Using the spin of an open shell in a 2-RDM bound: 6 electrons in 6 orbitals of CrB⁻ at 4.10 Å

CrB⁻, with its nuclei 4.10 Å apart along z. We keep 6 electrons in 6 localized ROHF/def2-SVP orbitals of the triplet, and freeze the other 24. Filled in the mean field: 1 = s(B), 2 = s(Cr). Half filled: 3 = pz(B), 4 = py(B). Empty: 5 = px(B), 6 = d(Cr).

H = Σ h_pq E_pq + ½ Σ (pq|rs)(E_pq E_rs − δ_qr E_ps), where E_pq = a_p†a_q + b_p†b_q, and a and b annihilate up and down electrons. Our bounds are for this finite model, defined by these rounded integrals, with h_pq = h_qp, (pq|rs) = (qp|rs) = (rs|pq) and all others zero. All energies are in millihartree.
h11 = −1554, h22 = −854, h33 = −1261, h44 = −1284, h55 = −1371, h66 = −873, h12 = −37, h13 = 14, h16 = 16, h23 = 60, h36 = −26
(11|11) = 418, (11|22) = 122, (11|33) = 368, (11|44) = 390, (11|55) = 431, (11|66) = 136, (22|22) = 255, (22|33) = 133, (22|44) = 118, (22|55) = 118, (22|66) = 320, (33|33) = 355, (33|44) = 334, (33|55) = 364, (33|66) = 154, (44|44) = 393, (44|55) = 387, (44|66) = 130, (55|55) = 481, (55|66) = 131, (66|66) = 727
(12|12) = 1, (13|13) = 75, (14|14) = 81, (15|15) = 90, (16|16) = 1, (23|23) = 6, (26|26) = 8, (34|34) = 19, (35|35) = 20, (36|36) = 6, (45|45) = 21
(11|12) = 10, (11|13) = 5, (11|16) = −8, (11|23) = −18, (11|36) = 22, (22|12) = −5, (22|13) = −21, (22|16) = 2, (22|23) = 7, (22|26) = −2, (22|36) = −15, (33|12) = 10, (33|13) = 11, (33|16) = −5, (33|23) = −18, (33|26) = 1, (33|36) = 18, (44|12) = 9, (44|13) = 9, (44|16) = −7, (44|23) = −16, (44|36) = 19, (55|12) = 10, (55|13) = 11, (55|16) = −8, (55|23) = −17, (55|36) = 23, (66|12) = −7, (66|13) = −26, (66|16) = 8, (66|23) = 7, (66|26) = −11, (66|36) = −41
(12|13) = −3, (12|16) = −1, (12|23) = −3, (12|36) = 1, (13|16) = 7, (13|23) = 5, (13|26) = −1, (13|36) = 4, (14|24) = 2, (14|34) = 4, (14|46) = −2, (15|25) = 2, (15|35) = 5, (15|56) = −3, (16|23) = 1, (16|26) = −1, (16|36) = −1, (24|34) = −1, (25|35) = −1, (26|36) = 1, (34|46) = 2, (35|56) = 2

How cheaply can we narrow the window on the energy E of the lowest triplet, and how much comes from its spin alone? The variational 2-RDM (two-electron reduced density matrix) lower bound, or bootstrap, is a semidefinite program. Its unknowns are the one- and two-body moments (expectation values), and it minimizes ⟨H⟩ under conditions that the true state meets. The moments that it finds, the minimizer, need not be those of any state. They can be taken real, and averaged over spin rotations and the changes of orbitals' signs that leave H unchanged. For an open shell, averaging over rotations makes the program smaller but the bound weaker. We start with the sum rules ⟨N⟩ = 6, ⟨E_pq N⟩ = 6⟨E_pq⟩ and ⟨S²⟩ = 2, and with ⟨O†O⟩ ≥ 0 for every O that removes two electrons (the P condition), adds two (Q) or moves one (G). Our plan from the start is to take the state with Sz = S in place of the average over rotations. In the first step we compare that with some cheap conditions, and then we set a target for the gap. At each later step we try further conditions, going on to larger ones, up to a limit, if none gains much. We shortlist them by their results, and from that list keep the cheapest that meets the target, or else the cheapest that gains at least three quarters as much as the best.

For orbital 1, say, α1 = a1†a1, β1 = b1†b1, α1′ = 1 − α1, n1 = E11, m1 = 2 − n1, q1 = n1 − 1, S1 is its spin, and z1 and s1 project on zero and single occupation. A configuration lists the number of electrons in each orbital. The upper bound comes from a truncated configuration-interaction (CI) trial state, here CI in the configurations 221100, 021120, 120120, 201102, 121101, 022101, 112101 and 122100, at −4046.548. Its main configurations, with their weights rounded down, are 221100 97.1%, 021120 2.7%, 120120 0.02%. We build several such states with the help of full CI, which is affordable here, and pick one with a small error. Full CI also guides the search, by showing how much is left to gain. Numbers are computed in floating point unless they are called proved. Proved bounds are rounded outwards. Unproved energies and gains can be off by 1 in their last digit, as we round them so that they add up. Working uses the printed numbers, an expectation value given without working uses the unrounded moments, and a 0 may be a small number rounded.

Step 1. P, Q and G give −4054.889, which leaves a gap of 8.341. We show a few of the moments, rounded, in units of 10⁻⁴. We mostly pick ones that differ a lot from the trial state's, or that a test below depends on.
moment | meaning | trial state | minimizer
n5 | electrons in px(B) | 562 | 1804
z1 | s(B) empty | 279 | 670
S1·S4 | spin correlation of s(B) and py(B) | 1 | 335
S3·S5 | spin correlation of pz(B) and px(B) | 0 | 401
S4·S6 | spin correlation of py(B) and d(Cr) | 0 | −379
S5·S6 | spin correlation of px(B) and d(Cr) | 0 | −364
E51² | a pair from s(B) to px(B) | −3288 | −4470
Against the trial state, the minimizer changes the terms of H that move no electrons by +10.17. Among the others, it saves most on moving a pair from s(B) to px(B) (−10.63), then a pair from s(B) to py(B) (−3.45).

In this step we search separately for inequalities that involve the total spin, and reserve up to two numbered tests for them, even if other kinds of test promise more. To find the other numbered tests, we scan thousands of simple inequalities at the minimizer, and pick a few that it breaks, favouring short ones with a large estimated gain.

(1) Let T = S2 + S6, the spin of s(Cr) and d(Cr), and R = S − T. They must couple to spin 1, so T·S = ½(S² + T² − R²) is 0 if T² = 0, and otherwise has these ranges: T² = ¾, −½ to 1; T² = 2, −1 to 2. So 2 T² + 3 T·S ≥ 0.
⟨T²⟩ = ⟨¾ s2 + ¾ s6 + 2 S2·S6⟩ = ¾(41) + ¾(511) + 2(0) = 414
⟨T·R⟩ = ⟨S1·S2 + S2·S3 + S2·S4 + S2·S5 + S1·S6 + S3·S6 + S4·S6 + S5·S6⟩ = −13 + (−133) + (−167) + (−61) + (−57) + (−279) + (−379) + (−364) = −1453
With T·S = T² + T·R, ⟨2 T² + 3 T·S⟩ = ⟨5 T² + 3 T·R⟩ = 5(414) + 3(−1453) = −2289, which is impossible. The trial state gives 7.9.

(2) While s(B) holds one electron, the other orbitals have spin ½ or 3/2, to make 1 in all. Then S1·S = ½(S² + S1² − (S − S1)²) is 1 or −½. So S1·S ≤ s1.
⟨S1·S⟩ = ⟨¾ s1 + S1·S2 + S1·S3 + S1·S4 + S1·S5 + S1·S6⟩ = ¾(44) + (−13) + 315 + 335 + 65 + (−57) = 678
⟨s1 − S1·S⟩ = 44 − 678 = −634, which is impossible. The trial state gives 0.2.

(3) An odd number of electrons in py(B) leaves a net spin. With Y = q4 and T = 2 S1 − S4, Y + 2Tz is odd, so its square is at least 1, and averaging over rotations gives 3Y² + 4T² ≥ 3.
⟨Y²⟩ = ⟨1 − s4⟩ = 10000 − 9446 = 554
⟨T²⟩ = ⟨3 s1 + ¾ s4 − 4 S1·S4⟩ = 3(44) + ¾(9446) − 4(335) = 5876.5
⟨3Y² + 4T² − 3⟩ = 3(554) + 4(5876.5) − 30000 = −4832, which is impossible. The trial state gives 35.

Erdahl's T1 condition is ⟨O†O + OO†⟩ ≥ 0 for any sum O of products of three annihilators. The three-body terms cancel. T2 is like T1, but for products of a creator followed by two annihilators. T2′ extends T2 by letting each of its two squares add its own single annihilators, on any of the same orbitals, to O. Braces limit O to some orbitals. Three sets in braces give the orbitals for each of O's three factors. We can ask that a few orbitals have a positive reduced density matrix, with only the electron numbers and spins that the other orbitals can complete. Its higher moments are new unknowns, shared with any other condition on those orbitals.
A condition's cost is its number of Lagrange multipliers: one for an equation or inequality, and r(r + 1)/2 for each spin block with r rows, which makes 2034 for P, Q and G. Its least eigenvalue is that of its matrix at the current minimizer, in the moments' units, with a row for each distinct product of operators. Its gain is the rise in the bound when we add it and solve again. A density matrix has a row for each allowed state. Higher moments are chosen to make the least eigenvalue as large as possible, even where kept conditions share them.
Instead of averaging over rotations, we can take the member |ψ⟩ of the multiplet with Sz = S. Its up and down moments are then separate unknowns, the sum rules say that N↑ − 4, N↓ − 2 and S₊ = Σ a_p†b_p annihilate it, and each block has one change in Sz instead of one spin.
To search for good orbitals for a type of condition, we estimate the gains of many choices, solve with up to three of the most promising, and list the best. Other candidates may just take the orbitals of a numbered test. In all we solve with 15 conditions, and list 10.
condition | cost | least eigenvalue | gain
(2) alone | 1 | – | 4.379
(1) alone | 1 | – | 1.058
(3) alone | 1 | – | 3.250
T2 on {1}†{1}{4} | 4 | −425 | 3.395
(1) for every choice of orbitals | 15 | – | 1.058
density matrix of {1,4} | 15 | −162 | 3.490
T2′ on {1}†{1,3}{3,4} | 97 | −457 | 5.644
density matrix of {1,3,4} | 103 | −41 | 5.845
T1 on {1,3,4,5} | 220 | −382 | 4.323
P, Q and G for Sz = S | 5772 | – | 8.111
Taking Sz = S gains most in this table, but we put a low cap on the others' cost. Adding all of T1 instead would gain 6.636 at a cost of 2695. As planned, we take Sz = S from now on, and the gap falls to 0.230. We set a target of 0.05.

Step 2. The unit is now 10⁻⁵.
moment | meaning | trial state | minimizer
n6 | electrons in d(Cr) | 59 | 345
m2n6 | holes in s(Cr) times electrons in d(Cr) | 81 | 341
α3 − β3 | spin density of pz(B) | 99947 | 99600
α6 − β6 | spin density of d(Cr) | 14 | 207
E61 | an electron from s(B) to d(Cr) | 107 | 262

The negative eigenvalues of the whole T1 matrix, over spin orbitals, add up to −1763 in those units, with most weight on products of the orbitals 135 (15%), 355 (13%), 116 (10%) and 236 (8%). Those of T2 add up to −9697, led by 5†16 (10%), 1†35 (7%), 5†13 (5%) and 5†15 (4%).

(4) X = α6 + β6 − β2′ takes integer values, so X(X − 1) ≥ 0.
⟨½X(X − 1)⟩ = ⟨β2′ − β2′α6 − β2′β6 + α6β6⟩ = 207 − 202 − 61 + 25 = −31, which is impossible. The trial state gives 0.

(5) X = n6 − m2, the electrons in s(Cr) and d(Cr) less 2, takes integer values, so X² ≥ X.
⟨X⟩ = ⟨n6 − m2⟩ = 345 − 248 = 97
⟨X²⟩ = ⟨α2′ + β2′ + α6 + β6 + 2 α2′β2′ − 2 α2′α6 − 2 β2′α6 − 2 α2′β6 − 2 β2′β6 + 2 α6β6⟩ = 41 + 207 + 276 + 69 + 2(35) − 2(40) − 2(202) − 2(38) − 2(61) + 2(25) = 31
⟨½X(X − 1)⟩ = ½(31) − ½(97) = −33, which is impossible. The trial state gives 0.

Spin-resolved P, Q and G count only the part of O|ψ⟩ whose spin equals its Sz = M ≥ 0. With O′ = [S₊, O] and O″ = [S₊, O′], its squared norm is ⟨O†O⟩ − ⟨O′†O′⟩/(2M + 2) + ⟨O″†O″⟩/(2(2M + 2)(2M + 3)).
We solve with 17 conditions, and list 12.
condition | cost | least eigenvalue | gain
(5) alone | 1 | – | 0.020
(4) alone | 1 | – | 0.022
(5) for every choice of orbitals | 15 | – | 0.020
(4) for every choice of orbitals | 30 | – | 0.022
T1 on {1,3,5} | 92 | −187 | 0.045
T2 on {1,4} | 116 | −6.3 | 0.001
T2 on {6}†{1,5}{1,3,5} | 144 | −201 | 0.038
density matrix of {1,5,6} | 205 | – | 0.088
T1 on {2,6}{1,2,6}{1,3,6} | 440 | −82 | 0.099
spin-resolved P | 906 | −13 | 0.002
spin-resolved Q | 906 | −13 | 0.003
spin-resolved G | 3960 | −67 | 0.033
We keep the density matrix of {1,5,6}, and the gap falls to 0.142.

Step 3.
moment | meaning | trial state | minimizer
n6 | electrons in d(Cr) | 59 | 149
n5n6 | electrons in px(B) times electrons in d(Cr) | 0 | 128
α3 − β3 | spin density of pz(B) | 99947 | 99833
α5 − β5 | spin density of px(B) | 0 | 51
E61 | an electron from s(B) to d(Cr) | 107 | 199

The negative eigenvalues of T1 add up to −604, led by 236 (15%), 135 (14%), 156 (7%) and 155 (6%). Those of T2 add up to −2764, led by 6†15 (5%), 1†26 (5%), 1†13 (4%) and 2†15 (4%).

(6) This tests the amplitude for moving an electron from s(B) to pz(B) with the T2 operators u = a6†a1b5, v = a5†a1b3 and w = a6†a3b5, writing (u,v) for ⟨u†v + vu†⟩.
(u,u) = ⟨α1β5α6′ + α1′β5′α6⟩ = ⟨β5 − α1′β5 + α1′α6 − β5α6⟩ = 2829 − 2795 + 29 − 43 = 20
(v,v) = ⟨α1β3α5′ + α1′β3′α5⟩ = ⟨β3 − α1′β3 + α1′α5 − β3α5⟩ = 60 − 31 + 2806 − 33 = 2802
(w,w) = ⟨α3β5α6′ + α3′β5′α6⟩ = ⟨α6 + α3β5 − α3α6 − β5α6⟩ = 105 + 2764 − 32 − 43 = 2794
(u,v) = ⟨−a5†b5†b3a6⟩ = −254
(u,w) = ⟨a3†a1β5 − a3†a1α6⟩ = −304 − (−7) = −297
(v,w) = 0
For O = 12u + v + w, (O,O) = 144(20) + 2802 + 2794 + 24(−254) + 24(−297) + 2(0) = −4748, which is impossible. The trial state gives 523.

We solve with 14 conditions, and list 10.
condition | cost | least eigenvalue | gain
(6) alone | 1 | – | 0.018
T1 on {1,2,6} | 92 | −9.8 | 0.010
T2 on {3,4} | 116 | −9.1 | 0.001
T2 on {1,6}†{5}{1,3} | 176 | −35 | 0.020
density matrix of {1,3,5} | 205 | – | 0.013
T1 on {2,6}{1,2,6}{1,3,6} | 440 | −38 | 0.049
T2 on {5,6}†{1,3}{3,5} | 462 | −34 | 0.019
spin-resolved Q | 906 | −1.8 | 0.000
spin-resolved P | 906 | −4.0 | 0.002
spin-resolved G | 3960 | −23 | 0.013
We keep T1 on {2,6}{1,2,6}{1,3,6}, and the gap falls to 0.093.

Step 4.
moment | meaning | trial state | minimizer
m2 | holes in s(Cr) | 43 | 113
m1n5 | holes in s(B) times electrons in px(B) | 11182 | 11248
n5n6 | electrons in px(B) times electrons in d(Cr) | 0 | 86
α3 − β3 | spin density of pz(B) | 99947 | 99884
α5 − β5 | spin density of px(B) | 0 | 47
Against the trial state, the minimizer changes the terms of H that move no electrons by +0.151. Among the others, it saves most on moving an electron from s(B) to d(Cr) (−0.051), then two electrons from s(B) to pz(B) and d(Cr) (−0.040), then a pair from s(Cr) to d(Cr) (−0.027).

The negative eigenvalues of T1 add up to −291, led by 135 (17%), 156 (12%), 155 (11%) and 355 (8%). Those of T2 add up to −1407, led by 6†15 (5%), 1†13 (5%), 1†16 (4%) and 5†13 (4%).

(7) X = β3 + α5 − β1′ takes integer values, so X(X − 1) ≥ 0.
⟨½X(X − 1)⟩ = ⟨β1′ − β1′β3 − β1′α5 + β3α5⟩ = 2843 − 39 − 2837 + 21 = −12, which is impossible. The trial state gives 2.3.

(8) This tests the amplitude for moving an electron from s(B) to pz(B) with the T2 operators u = a6†a1b5, v = a5†a3b3 and w = a6†a3b5.
(u,u) = ⟨α1β5α6′ + α1′β5′α6⟩ = ⟨β5 − α1′β5 + α1′α6 − β5α6⟩ = 2822 − 2792 + 21 − 27 = 24
(v,v) = ⟨α3β3α5′ + α3′β3′α5⟩ = ⟨α5 + α3β3 − α3α5 − β3α5⟩ = 2869 + 18 − 2805 − 21 = 61
(w,w) = ⟨α3β5α6′ + α3′β5′α6⟩ = ⟨α6 + α3β5 − α3α6 − β5α6⟩ = 68 + 2770 − 33 − 27 = 2778
(u,v) = 0
(u,w) = ⟨a3†a1β5 − a3†a1α6⟩ = −282 − (−9) = −273
(v,w) = ⟨−a5†b5†b3a6⟩ = −211
For O = 8u + 3v + w, (O,O) = 64(24) + 9(61) + 2778 + 48(0) + 16(−273) + 6(−211) = −771, which is impossible. The trial state gives 221.

We solve with 20 conditions, and list 12. From a long list like this one we also drop some at random, but never the best of all.
condition | cost | least eigenvalue | gain
(7) for every choice of orbitals | 60 | – | 0.003
T1 on {5}{1,3}{1,3,6} | 144 | −15 | 0.011
T2 on {1,6}†{5}{1,3} | 176 | −20 | 0.011
density matrix of {1,3,5} | 205 | – | 0.015
T2′ on {1,3} | 216 | −2.5 | 0.001
T2 on {5,6}†{1,3}{3,5} | 462 | −19 | 0.010
T2 on {1,3,6}†{6}{1,3,6} | 504 | −12 | 0.005
T1 on {1,3,5,6} | 620 | −34 | 0.020
spin-resolved P | 906 | −3.8 | 0.002
spin-resolved Q | 906 | −1.1 | 0.001
T2 on {3,5,6}†{1,5}{1,3,5} | 1212 | −20 | 0.011
spin-resolved G | 3960 | −18 | 0.010
We keep the density matrix of {1,3,5}, and the gap falls to 0.078.

Step 5.
moment | meaning | trial state | minimizer
m2 | holes in s(Cr) | 43 | 103
z1 | s(B) empty | 2790 | 2800
q4n5 | excess electrons in py(B) times electrons in px(B) | 0 | −23
α3 − β3 | spin density of pz(B) | 99947 | 99896
α5 − β5 | spin density of px(B) | 0 | 43

The negative eigenvalues of T1 add up to −212, led by 156 (13%), 125 (10%), 155 (10%) and 135 (10%). Those of T2 add up to −955, led by 6†15 (6%), 1†13 (5%), 1†16 (5%) and 2†15 (4%).

(9) This tests the amplitude for moving an electron from s(B) to pz(B) with the T2 operators u = a1†b1a6, v = a1†b2a6, w = a1†a2b3 and x = a3†b1a6.
(u,u) = ⟨α1′β1α6 + α1β1′α6′⟩ = ⟨β1′ − α1′β1′ + α1′α6 − β1′α6⟩ = 2845 − 2800 + 18 − 35 = 28
(v,v) = ⟨α1′β2α6 + α1β2′α6′⟩ = ⟨β2′ − α1′β2′ + α1′α6 − β2′α6⟩ = 71 − 18 + 18 − 54 = 17
(w,w) = ⟨α1′α2β3 + α1α2′β3′⟩ = ⟨α2′ − α1′α2′ + α1′β3 − α2′β3⟩ = 32 − 1 + 15 − 5 = 41
(x,x) = ⟨β1α3′α6 + β1′α3α6′⟩ = ⟨α6 + β1′α3 − β1′α6 − α3α6⟩ = 67 + 2802 − 35 − 39 = 2795
(u,v) = ⟨−b2†b1 + b2†b1α1′ + b2†b1α6⟩ = −(−22) + (−46) + 3 = −21
(u,w) = ⟨−a6†b1†b3a2⟩ = 10
(u,x) = ⟨a3†a1β1′ − a3†a1α6⟩ = −279 − (−7) = −272
(v,w) = ⟨−a6†b2†b3a2⟩ = 1
(v,x) = ⟨−a3†b2†b1a1⟩ = 77
(w,x) = 0
For O = 12u + 6v − 3w + x, (O,O) = 144(28) + 36(17) + 9(41) + 2795 + 144(−21) − 72(10) + 24(−272) − 36(1) + 12(77) − 6(0) = −1576, which is impossible. The trial state gives 920. Mixing in 1576/2496 ≈ 63% of the trial state would repair it, so alone it can close at most that much of the gap.

(10) X = α4 + β4 + α5 − 1 takes integer values, so X(X − 1) ≥ 0.
⟨½X(X − 1)⟩ = ⟨1 − α4 − β4 − α5 + α4β4 + α4α5 + β4α5⟩ = −5, which is impossible. The trial state gives 0.

We solve with 22 conditions, and list 12.
condition | cost | least eigenvalue | gain
(10) alone | 1 | – | 0.000
(9) alone | 1 | – | 0.001
(9) with any coefficients | 10 | −8.0 | 0.001
(10) for every choice of orbitals | 30 | – | 0.000
T2 on {1,2} | 116 | 9.1 | 0.000
T1 on {1,5}{1,3,5}{1,5,6} | 362 | −17 | 0.008
spin-resolved P | 906 | −1.6 | 0.001
spin-resolved Q | 906 | −0.17 | 0.000
T1 on {3,5}{1,3,6}{1,2,3,5} | 1422 | −25 | 0.018
T2 on {1,3,5,6}†{4}{1,3,5,6} | 2624 | −9.7 | 0.007
T1 on {1,2,3,5,6} | 2660 | −26 | 0.024
spin-resolved G | 3960 | −16 | 0.006
We keep T1 on {3,5}{1,3,6}{1,2,3,5}, and the gap falls to 0.060.

Step 6.
moment | meaning | trial state | minimizer
n5 | electrons in px(B) | 5617 | 5679
s4 | py(B) singly occupied | 100000 | 99964
α4 − β4 | spin density of py(B) | 99996 | 99940
α5 − β5 | spin density of px(B) | 0 | 49
E61 | an electron from s(B) to d(Cr) | 107 | 227

The negative eigenvalues of T1 add up to −94, led by 455 (17%), 145 (16%), 144 (7%) and 445 (7%). Those of T2 add up to −422, led by 1†16 (6%), 1†26 (5%), 1†13 (4%) and 1†14 (4%).

(11) This tests the amplitude for moving a pair from s(B) to px(B) with the T2 operators u = a1†a4a5, v = b4†b1a5, w = b5†b1a4 and x = b5†b4a6.
(u,u) = ⟨α1′α4α5 + α1α4′α5′⟩ = ⟨1 − α1′ − α4 − α5 + α1′α4 + α1′α5 + α4α5⟩ = 2785
(v,v) = ⟨β1β4′α5 + β1′β4α5′⟩ = ⟨α5 + β1′β4 − β1′α5 − β4α5⟩ = 46
(w,w) = ⟨β1α4β5′ + β1′α4′β5⟩ = ⟨α4 − β1′α4 + β1′β5 − α4β5⟩ = 97130
(x,x) = ⟨β4β5′α6 + β4′β5α6′⟩ = ⟨β5 − β4β5 + β4α6 − β5α6⟩ = 2814
(u,v) = ⟨a4†b4†b1a1⟩ = −10
(u,w) = ⟨−a5†b5†b1a1⟩ = 16448
(u,x) = 0
(v,w) = ⟨−a5†b5†b4a4⟩ = −1
(v,x) = 0
(w,x) = ⟨a6†b4†b1a4⟩ = 900
For O = 18u + 3v − 3w + x, (O,O) = 324(2785) + 9(46) + 9(97130) + 2814 + 108(−10) − 108(16448) + 36(0) − 18(−1) + 6(0) − 6(900) = −3108, which is impossible. The trial state gives 1186. So alone it can close at most 3108/4294 ≈ 72% of the gap.

We solve with 20 conditions, and list 12.
condition | cost | least eigenvalue | gain
(11) alone | 1 | – | 0.003
(11) with any coefficients | 10 | −10 | 0.003
spin-resolved P | 906 | −2.0 | 0.001
spin-resolved Q | 906 | −1.2 | 0.000
T2 on {1,4,6} | 1422 | −3.6 | 0.001
T2′ on {1,3,4} | 1896 | −5.0 | 0.001
T1 on {1,3,4,5,6} | 2660 | −15 | 0.008
T1 on {1,2,3,5,6} | 2660 | −5.4 | 0.006
spin-resolved G | 3960 | −3.9 | 0.004
T2 on {1,4,5}†{1,4}{3,4,5,6} | 4884 | −11 | 0.005
all of T1 | 8610 | −17 | 0.019
T2 on {1,3,4,6}†{1,2,6}{1,2,3,4,6} | 15852 | −13 | 0.014
We keep all of T1, and the gap falls to 0.041.

That meets the target. All three spin-resolved conditions, in place of our additions, would leave 0.195. Leaving out each addition in turn would lose 0.002, 0.000, 0.002, 0.000 and 0.019. So T1 on {3,5}{1,3,6}{1,2,3,5}, the costliest that the target can spare, could now be dropped, which would save 1422 and leave a gap of 0.041. For comparison, P, Q and G for Sz = S would leave 0.047 with all of T1 at a cost of 8610, or 0.024 with all of T2′ at a cost of 109632.

For the conditions that we kept, the Lagrange multipliers write H as a constant plus terms with nonnegative expectation values (a sum-of-squares certificate, too long to print). Rounding them and the trial state, checking in exact arithmetic and rounding the result outwards proves −4046.590 ≤ E ≤ −4046.547.
Evaluating the certificate in the trial state shows where the remaining gap is, rounded so as to add up: 0.005 in P, 0.004 in Q, 0.009 in G, 0.002 in the density matrix of {1,5,6}, 0.001 in the density matrix of {1,3,5} and 0.020 in all of T1. The other conditions have under 0.001 each. Full CI gives −4046.572, so 0.024 of the gap is the trial state's own error.